Consistent marginals for the spin-½ Ising two-leg ladder with a field along z

Each cell n ∈ ℤ has spins aₙ and bₙ of length ½ (ħ = 1), and

H = Σₙ [−aˣₙaˣₙ₊₁ − bˣₙbˣₙ₊₁ + 0.5 aˣₙbˣₙ − 0.5 (aᶻₙ + bᶻₙ)].

Bound the ground-state energy per cell, e, by requiring a cluster's density matrix to look translation invariant.

Gaps and percentages come from the printed, rounded numbers, unless stated otherwise.

On the consecutive sites a₁, b₁, a₂, b₂, a₃, b₃, a₄ (written a₁…a₄), sharing each term equally among its copies gives

K = −(1/3) (aˣ₁aˣ₂ + aˣ₂aˣ₃ + aˣ₃aˣ₄) − (1/2) (bˣ₁bˣ₂ + bˣ₂bˣ₃) + (1/6) (aˣ₁bˣ₁ + aˣ₂bˣ₂ + aˣ₃bˣ₃) − (1/8) (aᶻ₁ + aᶻ₂ + aᶻ₃ + aᶻ₄) − (1/6) (bᶻ₁ + bᶻ₂ + bᶻ₃),

whose translates add up to H. The sectors of K begin at −0.740102 for even parity of the number of steps down from all spins up and −0.735 for odd. So e ≥ −0.74011 (bounds are verified and rounded outwards). Averaged over translations, the true state has the same reduced density matrix (marginal) on a₁…a₃ and a₂…a₄, and minimizing ⟨K⟩ under that condition raises the bound to −0.7298. To see what matters, each row below requires one more operator to have the same mean on all its copies in the cluster. Each was picked for its gain and simplicity, from up to 13 tried at that step.

operator | copies' means in the previous optimal density matrix | e ≥ | part of the full gain so far | lost if only this row is dropped (from unrounded values)
aᶻₙ | 0.27, 0.19, 0.20, 0.33 | −0.7343 | 56% | 19%
bᶻₙ | 0.261, 0.190, 0.261 | −0.7316 | 83% | 14%
aˣₙbˣₙ | −0.197, −0.192, −0.194 | −0.7312 | 86% | 5%
aˣₙaˣₙ₊₁ | 0.203, 0.198, 0.204 | −0.7306 | 92% | 5%
aʸₙbʸₙ | 0.007, 0.014, 0.009 | −0.7303 | 95% | 2%
bˣₙaˣₙ₊₁ | −0.196, −0.194, −0.197 | −0.7302 | 96% | 1%

The multipliers of these conditions add terms that cancel between translates. Rounded, they give the certificate

K′ = −0.38 aˣ₁aˣ₂ − 0.5 aˣ₂aˣ₃ − 0.12 aˣ₃aˣ₄ − 0.5 bˣ₁bˣ₂ − 0.5 bˣ₂bˣ₃ − 0.12 aˣ₁bˣ₁ + 0.66 aˣ₂bˣ₂ − 0.04 aˣ₃bˣ₃ − 0.04 aᶻ₁ − 0.32 aᶻ₂ − 0.14 aᶻ₃ − 0.06 bᶻ₁ − 0.38 bᶻ₂ − 0.06 bᶻ₃ − 0.04 aʸ₁bʸ₁ + 0.08 aʸ₂bʸ₂ − 0.04 aʸ₃bʸ₃ − 0.04 bˣ₁aˣ₂ + 0.12 bˣ₂aˣ₃ − 0.08 bˣ₃aˣ₄.

The sectors of K′ begin at −0.7304 for even parity and −0.7304 for odd. So e ≥ −0.7304. The last row's −0.7302 uses the multipliers before rounding, and the full −0.7298 uses all the conditions, in separate certificates.

Matrix-product states of bond dimension χ give e ≤ −0.7263 (χ = 2) and −0.7275 (χ = 4 to 32). The best product state found has −0.72500, so the correlation energy is about 0.00250. The table's three lower bounds impose no condition, equal means for the terms of H, and equal marginals. The gap from the third to −0.7275 is given relative to the correlation energy.

best cluster tried of each length | states | no condition | terms of H | marginals | gap | time
a₁…b₂ | 16 | −0.754 | −0.754 | −0.754 | 11× | 0.3 s
a₁…a₃ | 32 | −0.748 | −0.741 | −0.741 | 540% | 0.02 s
a₁…b₃ | 64 | −0.740 | −0.7326 | −0.7323 | 192% | 0.03 s
a₁…a₄ | 128 | −0.74011 | −0.7306 | −0.7298 | 92% | 0.1 s
a₁…b₄ | 256 | −0.7364 | −0.7291 | −0.7288 | 52% | 0.6 s

Hence −0.7288 ≤ e ≤ −0.7275. The lower bound comes from the marginals on a₁…b₄, by a separate certificate that is not printed. On a₁…b₄, operators outside H close 19% of the gap left at −0.7291.

uncertified mean | optimum on 7 spins | on 8 | trial state
aˣₙaˣₙ₊₁ | 0.203 | 0.205 | 0.207
bˣₙbˣₙ₊₁ | 0.204 | 0.205 | 0.207
aˣₙbˣₙ | −0.197 | −0.201 | −0.205
aᶻₙ | 0.225 | 0.219 | 0.211
bᶻₙ | 0.224 | 0.219 | 0.211
aʸₙbʸₙ | 0.007 | 0.009 | 0.006
bˣₙaˣₙ₊₁ | −0.197 | −0.200 | −0.204

The optimum has entropy 0.05 bits on a₁…a₄ but 1.02 on a₁…a₃, a drop that no translation-invariant state can have. On a₁…b₄ the drop is 1.0 bits.

With coefficient g on O = aᶻₙ + bᶻₙ, equal marginals within a₁…a₄ and freshly optimized trial states with χ ≤ 16 give:

g | e ≥ | e ≤ | product state | gap | ⟨O⟩ at the optimum | in the trial state
−0.25 | −0.650170 | −0.650148 | −0.650000 | 15% | 0.203 | 0.202
−0.5 | −0.7298 | −0.7275 | −0.72500 | 92% | 0.448 | 0.421
−0.75 | −0.880 | −0.865 | −0.850 | 100% | 0.739 | 0.705
−1 | −1.0857 | −1.0763 | −1.0250 | 18% | 0.884 | 0.907
−1.5 | −1.5516 | −1.5483 | −1.5000 | 6.8% | 0.960 | 0.966